Building the Kantorovich potential of five electrons on 9 sites of a face-centred cubic lattice

A finite lattice model has five electrons, at most one per site. With coordinates in units of 1/√2, the sites are A (0,0,0), B (2,2,0), C (1,0,1), D (3,0,1), E (0,1,1), F (2,1,1), G (1,2,1), H (2,0,2), J (1,1,2). The Coulomb pair energy 60/r is rounded to w = 60, 42, 35, 30, 27 at squared distances r² = 1, 2, 3, 4, 5. The mean occupations are ρ = A 0.4, B 0.6, C 0.4, D 0.4, E 0.6, F 0.6, G 0.8, H 0.4, J 0.8. A plan is a mixture of configurations (lists of occupied sites) with these means, and V is the least mean repulsion of any plan. No quantum state with these occupations has less.

The pair energies are
   B  C  D  E  F  G  H  J
A 30 60 27 60 35 35 30 35
B    35 35 35 60 60 30 35
C       42 60 60 42 60 60
D          27 60 30 60 35
E             42 60 35 60
F                60 60 60
G                   35 60
H                      60

Given any potential u on the sites, call a configuration's repulsion minus its sum of u its net energy. If c is the lowest of the 126 net energies, averaging gives V ≥ c + Σ u_i ρ_i. Start from the Hartree potential Σ_{j≠i} w_ij ρ_j, rounded: u = A 178, B 185, C 239, D 177, E 215, F 243, G 213, H 211, J 217. The lowest is BCEFH, with c = 477 − 185 − 239 − 215 − 243 − 211 = −616, so V ≥ −616 + 1051.8 = 435.8.

If every lowest configuration has at most k electrons in a set S, but ρ(S) > k, raising u on S by δ gains δ(ρ(S) − k), until a fuller configuration ties. Each step scans many sets for an S with a large gain. It lists the configurations that are lowest, then one that ties with them soonest and its present net energy.
1. S = BFGJ has ρ = 2.8 but gets 2 from BCEFH. ABFHJ has 3 there, at 435 − 178 − 185 − 243 − 211 − 217 = −599, so δ = 17. Now u = (178, 202, 239, 177, 215, 260, 230, 211, 234), c = −650, V ≥ 449.4.
2. S = ACEFGJ has ρ = 3.6 but gets 3 from ABFHJ, BCEFH. ABCFJ has 4 there, at 470 − 178 − 202 − 239 − 260 − 234 = −643, so δ = 7. Now u = (185, 202, 246, 177, 222, 267, 237, 211, 241), c = −671, V ≥ 453.6.
3. S = EGJ has ρ = 2.2 but gets at most 2 from ABCFJ, ABFHJ, AFGHJ, BCEFH, BCEFJ. DEFGJ has 3 there, at 494 − 177 − 222 − 267 − 237 − 241 = −650, so δ = 21. Now u = (185, 202, 246, 177, 243, 267, 258, 211, 262), c = −713, V ≥ 457.8.
4. S = ABEGJ has ρ = 3.2 but gets 3 from AFGHJ, BCEFJ, DEFGJ. ABGHJ has 4 there, at 410 − 185 − 202 − 258 − 211 − 262 = −708, so δ = 5. Now u = (190, 207, 246, 177, 248, 267, 263, 211, 267), c = −728, V ≥ 458.8.
5. S = CDH has ρ = 1.2 but gets at most 1 from ABGHJ, AEFGJ, AFGHJ, BCEFJ, DEFGJ. BCDGJ has 2 there, at 434 − 207 − 246 − 177 − 263 − 267 = −726, so δ = 2. Now u = (190, 207, 248, 179, 248, 267, 263, 213, 267), c = −730, V ≥ 459.2.
6. S = ACEG has ρ = 2.2 but gets 2 from ABGHJ, AFGHJ, BCDGJ, BCEFJ, DEFGJ. AEFGH has 3 there, at 452 − 190 − 248 − 267 − 263 − 213 = −729, so δ = 1. Now u = (191, 207, 249, 179, 249, 267, 264, 213, 267), c = −732, V ≥ 459.4.

The lowest configurations can now be mixed into ρ, and such a plan attains the bound:
probability | configuration | repulsion | sum of u
0.2 | ABGHJ | 30 + 35 + 30 + 35 + 60 + 30 + 35 + 35 + 60 + 60 = 410 | 1142
0.2 | AEFGH | 60 + 35 + 35 + 30 + 42 + 60 + 35 + 60 + 60 + 35 = 452 | 1184
0.2 | BCDGJ | 35 + 35 + 60 + 35 + 42 + 42 + 60 + 30 + 35 + 60 = 434 | 1166
0.2 | BCEFJ | 35 + 35 + 60 + 35 + 60 + 60 + 60 + 42 + 60 + 60 = 507 | 1239
0.2 | DEFGJ | 27 + 60 + 30 + 35 + 42 + 60 + 60 + 60 + 60 + 60 = 494 | 1226
Hence V = 0.2·410 + 0.2·452 + 0.2·434 + 0.2·507 + 0.2·494 = 459.4, which is 66.48 below the mean field, Σ_{i<j} w_ij ρ_i ρ_j = 525.88. Relative to that 66.48, the gap was 35% initially, 15% after step 1, 2.4% after step 3 and 0.30% after step 5.